The Neumann gap of a polyomino of 16 squares

· · A · · ·
· B C · · ·
· D E · · ·
· · F G H I
J K L · M ·
N · O · P ·

With ∂ψ/∂n = 0 on the boundary of these 16 unit squares, the continuum −∇² has λ₁ = 0. Bound λ₂. Where does the comparison with a graph lose?

Bounds are rounded outwards (lower ones down, upper ones up). Widths come from the printed bounds.

Let m be the mean of ψ on a square. Over adjacent pairs, Σ(m − m′)² ≤ ∫|∇ψ|², and the variance within the squares is at most ∫|∇ψ|²/π². Adding the variances between and within them gives 1/λ₂ ≤ 1/a + 1/π², where a is the gap of the squares' graph Laplacian.

Dropping BD leaves a tree. Join every pair of squares by its path. By Cauchy–Schwarz, 16/a is at most the largest total length of the paths through one link.

link | smaller side | sizes | each side's summed distances to it | total length
FG | GHIMP | 5, 11 | 8, 23 | 5×11 + 11×8 + 5×23 = 258
FL | JKLNO | 5, 11 | 7, 24 | 5×11 + 11×7 + 5×24 = 252
EF | ABCDE | 5, 11 | 6, 25 | 5×11 + 11×6 + 5×25 = 246
GH | HIMP | 4, 12 | 4, 34 | 4×12 + 12×4 + 4×34 = 232
KL | JKN | 3, 13 | 3, 36 | 3×13 + 13×3 + 3×36 = 186
CE | ABC | 3, 13 | 2, 37 | 3×13 + 13×2 + 3×37 = 176
JK | JN | 2, 14 | 1, 49 | 2×14 + 14×1 + 2×49 = 140
HM | MP | 2, 14 | 1, 47 | 2×14 + 14×1 + 2×47 = 136
JN | N | 1, 15 | 0, 63 | 15 + 63 = 78
MP | P | 1, 15 | 0, 61 | 15 + 61 = 76
AC | A | 1, 15 | 0, 51 | 15 + 51 = 66
BC | B | 1, 15 | 0, 51 | 15 + 51 = 66
HI | I | 1, 15 | 0, 49 | 15 + 49 = 64
DE | D | 1, 15 | 0, 41 | 15 + 41 = 56
LO | O | 1, 15 | 0, 41 | 15 + 41 = 56

So a ≥ 8/129 and λ₂ ≥ 0.0616. The full Laplacian has the diagonal (1, 2, 3, 2, 3, 3, 2, 3, 1, 2, 2, 3, 2, 1, 1, 1). With 0.104 taken off it, the pivots are 0.896, 1.90, 1.25, 1.15, 0.336, −0.079, 14.5, 2.83, 0.542, 1.90, 1.37, 3.37, 1.23, 0.119, 0.457, 0.0042. Only F's is negative, so a > 0.104 and λ₂ ≥ 0.102. From above, try a bilinear ψ with these corner values:

  ·   ·  −5  −5   ·   ·   ·
  ·  −4  −4  −4   ·   ·   ·
  ·  −4  −4  −3   ·   ·   ·
  ·  −4  −3   0  11  18  20
−17 −15  −8  −1  14  19  20
−18 −16 −10  −9  22  22   ·
−18 −18 −10 −10  24  24   ·

Summed from A to P, ∫|∇ψ|² = (6 + 0 + 4 + 4 + 52 + 220 + 1036 + 244 + 16 + 30 + 268 + 282 + 244 + 16 + 4 + 24)/6 = 1225/3, ∫ψ² = (732 + 576 + 508 + 508 + 250 + 430 + 1810 + 8770 + 13348 + 9816 + 5536 + 1896 + 13456 + 11032 + 3424 + 19056)/36 = 22787/9 and ∫ψ = −3/2. Without its mean, ψ gives λ₂ ≤ 0.162. On triangles of diameter h, Crouzeix–Raviart elements with Liu's correction, and conforming linear ones, give these lower and upper bounds:

h | edges | lower | upper | width/upper | time
1 | 112 | 0.121 | 0.163 | 26% | 8 ms
1/2 | 416 | 0.131 | 0.149 | 12% | 10 ms
1/4 | 1600 | 0.1359 | 0.1426 | 4.7% | 30 ms
1/8 | 6272 | 0.1378 | 0.1405 | 1.9% | 0.2 s (also bounding λ₃ to λ₆)

Test each step on an accurate normalized trial state, of energy 0.1391 (uncertified). Its Σ(m − m′)² is 0.108, which is 78% of that energy. Its means carry 99.0% of the norm, and their Rayleigh quotient on the graph is 0.109, against a ≈ 0.105. The largest jumps in m are 0.18 at GH, 0.18 at FG, 0.095 at KL and 0.094 at FL.